A one-dimensional complex A₄B₂ with contact forces

The real line holds four bosons A of mass 1 and charge −1 and two bosons B of mass 1 and charge 2. H = Σpᵢ²/2mᵢ + Σgᵢⱼδ(xᵢ − xⱼ) over 15 pairs (ħ = 1), with the charges' products g(AA) = 1, g(AB) = −2 and g(BB) = 4. Is A₄B₂ stable, and where is the bottom E of its spectrum?

Decimal bounds are rounded outwards (lower ones down, upper ones up). Percentages come from the printed bounds.

A pair of reduced mass μ has the cusp exp(−κ|x|), with κ = −μg: κ(AA) = −1 × 1/2 = −1/2, κ(AB) = 2 × 1/2 = 1 and κ(BB) = −4 × 1/2 = −2. So AB is bound at −½ × 1 × 2 = −1.

Hall–Post: the internal kinetic energy is the sum of the pairs' relative ones with weights (mᵢ + mⱼ)/6, and each weight divides that pair's energy. Dropping the AA and BB repulsion leaves E ≥ −8 × 1/(1/3) = −24.

Barta: E is at least the least Hψ/ψ of any positive ψ. The product ψ of the 15 cusps cancels every δ, and decays in each gap at the rate a = Σκ of the pairs spanning it. With vᵢ = −∂ᵢ ln ψ/mᵢ, the nine orderings up to reflection have
ordering | a | v | Hψ/ψ = −Σ½mv²
AAAABB | 1/2, 2, 9/2, 8, 2 | −1/2, −3/2, −5/2, −7/2, 6, 2 | −61/2
AAABAB | 1/2, 2, 9/2, 1/2, 2 | −1/2, −3/2, −5/2, 4, −3/2, 2 | −31/2
AAABBA | 1/2, 2, 9/2, 1/2, 1/2 | −1/2, −3/2, −5/2, 4, 0, 1/2 | −25/2
AABAAB | 1/2, 2, 0, 1/2, 2 | −1/2, −3/2, 2, −1/2, −3/2, 2 | −13/2
AABABA | 1/2, 2, 0, 1/2, 1/2 | −1/2, −3/2, 2, −1/2, 0, 1/2 | −7/2
AABBAA | 1/2, 2, 0, 2, 1/2 | −1/2, −3/2, 2, −2, 3/2, 1/2 | −13/2
ABAAAB | 1/2, 1/2, 0, 1/2, 2 | −1/2, 0, 1/2, −1/2, −3/2, 2 | −7/2
ABAABA | 1/2, 1/2, 0, 1/2, 1/2 | −1/2, 0, 1/2, −1/2, 0, 1/2 | −1/2
BAAAAB | 2, 1/2, 0, 1/2, 2 | −2, 3/2, 1/2, −1/2, −3/2, 2 | −13/2
The least value, in AAAABB, proves E ≥ −61/2 = −30.5000. The rate between A₂B and A₂B is 0, so ψ is not normalizable and is no trial state.

The v need not be a gradient. Squaring ∂ᵢ + mᵢvᵢ proves E ≥ −max Σ½mv² whenever the separation speeds of two neighbours, before and after their exchange, add up to at least −2g: −2 for AA, 4 for AB and −8 for BB. The optimum rounds to this, with v reversed and negated in mirror images.
ordering | v | Σ½mv²
AAAABB | 0, 0, −0.85, −1.85, 2.7, 0 | 5.7175
AAABAB | −0.16, −1.16, −2.16, 0.96, 0.41, 2.08 | 5.72645
AAABBA | 0, −0.67, −1.67, 2.34, −1.16, 1.17 | 5.71395
AABAAB | −0.94, −1.94, −0.12, 0.76, −0.24, 2.47 | 5.69885
AABABA | −1.16, −2.16, 0.16, 0.15, 0.85, 2.14 | 5.6807
AABBAA | −0.44, −1.44, 1.86, −1.87, 1.43, 0.43 | 5.72675
ABAAAB | −1.73, −1.03, 1.15, 0.15, −0.85, 2.31 | 5.7287
ABAABA | −2.02, −1.18, 0.5, −0.5, 1.18, 2.02 | 5.7228
BAAAAB | −1.87, 1.43, 0.43, −0.43, −1.43, 1.87 | 5.7267
In AAABBA, for instance, AA has 2 × (−0.67) = −1.34, AA has 2 × (−1) = −2, AB has 4.01 − 0.01 = 4 with AABABA, BB has 2 × (−3.5) = −7 and BA has 2.33 + 1.67 = 4 with AAABAB. Hence E ≥ −5.7287.

For an upper bound, let the rate in a gap depend freely on the two groups that it separates: a = 1.2 for A–A₃B₂, 2.3 for B–A₄B, 2.6 for A₂–A₂B₂, 1.7 for AB–A₃B, 6.2 for B₂–A₄, 4.3 for A₃–AB₂ and 1.5 for A₂B–A₂B.
ordering | probability, rounded to sum to 1 | v | Σ½mv² | contacts Σga
AAAABB | 0.0119 | −1.2, −1.4, −1.7, −1.9, 3.9, 2.3 | 15.20 | 1.2 + 2.6 + 4.3 − 12.4 + 9.2 = 4.9
AAABAB | 0.0433 | −1.2, −1.4, −1.7, 2.6, −0.6, 2.3 | 9.350 | 1.2 + 2.6 − 8.6 − 3.4 − 4.6 = −12.8
AAABBA | 0.0830 | −1.2, −1.4, −1.7, 2.6, 0.5, 1.2 | 7.370 | 1.2 + 2.6 − 8.6 + 6.8 − 2.4 = −0.4
AABAAB | 0.1242 | −1.2, −1.4, 1.1, −0.2, −0.6, 2.3 | 5.150 | 1.2 − 5.2 − 3 + 1.7 − 4.6 = −9.9
AABABA | 0.2381 | −1.2, −1.4, 1.1, −0.2, 0.5, 1.2 | 3.170 | 1.2 − 5.2 − 3 − 3.4 − 2.4 = −12.8
AABBAA | 0.0778 | −1.2, −1.4, 1.1, −1.1, 1.4, 1.2 | 4.610 | 1.2 − 5.2 + 6 − 5.2 + 1.2 = −2
ABAAAB | 0.1900 | −1.2, −0.5, 0.2, −0.2, −0.6, 2.3 | 3.710 | −2.4 − 3.4 + 1.5 + 1.7 − 4.6 = −7.2
ABAABA | 0.1821 | −1.2, −0.5, 0.2, −0.2, 0.5, 1.2 | 1.730 | −2.4 − 3.4 + 1.5 − 3.4 − 2.4 = −10.1
BAAAAB | 0.0496 | −2.3, 0.6, 0.2, −0.2, −0.6, 2.3 | 5.690 | −4.6 + 1.7 + 1.5 + 1.7 − 4.6 = −4.3
The unrounded entries give E ≤ −4.1294, and sums of 3, 8 and 24 such functions, which lack in–out correlation between identical particles, give −4.1925, −4.2720 and −4.3266 (1.4 s).

Against E ≤ −4.3266, relative gaps are 455% for Hall–Post, 605% for Barta and 32% for the unrounded v, whose bound is −5.7139 (30 ms). Dropping the AA repulsion lowers that to −8.788. Dropping the BB repulsion lowers that to −7.592.

The same bound on the fragments gives thresholds of at least −4.6457 for A + A₃B₂, at least −3.6038 for A₂B + A₂B, at least −3.4221 for AB + A₃B, at least −3.3365 for A₂ + A₂B₂, at least −2.8936 for B + A₄B, at least −1.7778 for A₃ + AB₂ and 0 for B₂ + A₄. The upper bound is not below the value for A + A₃B₂, so stability is left open.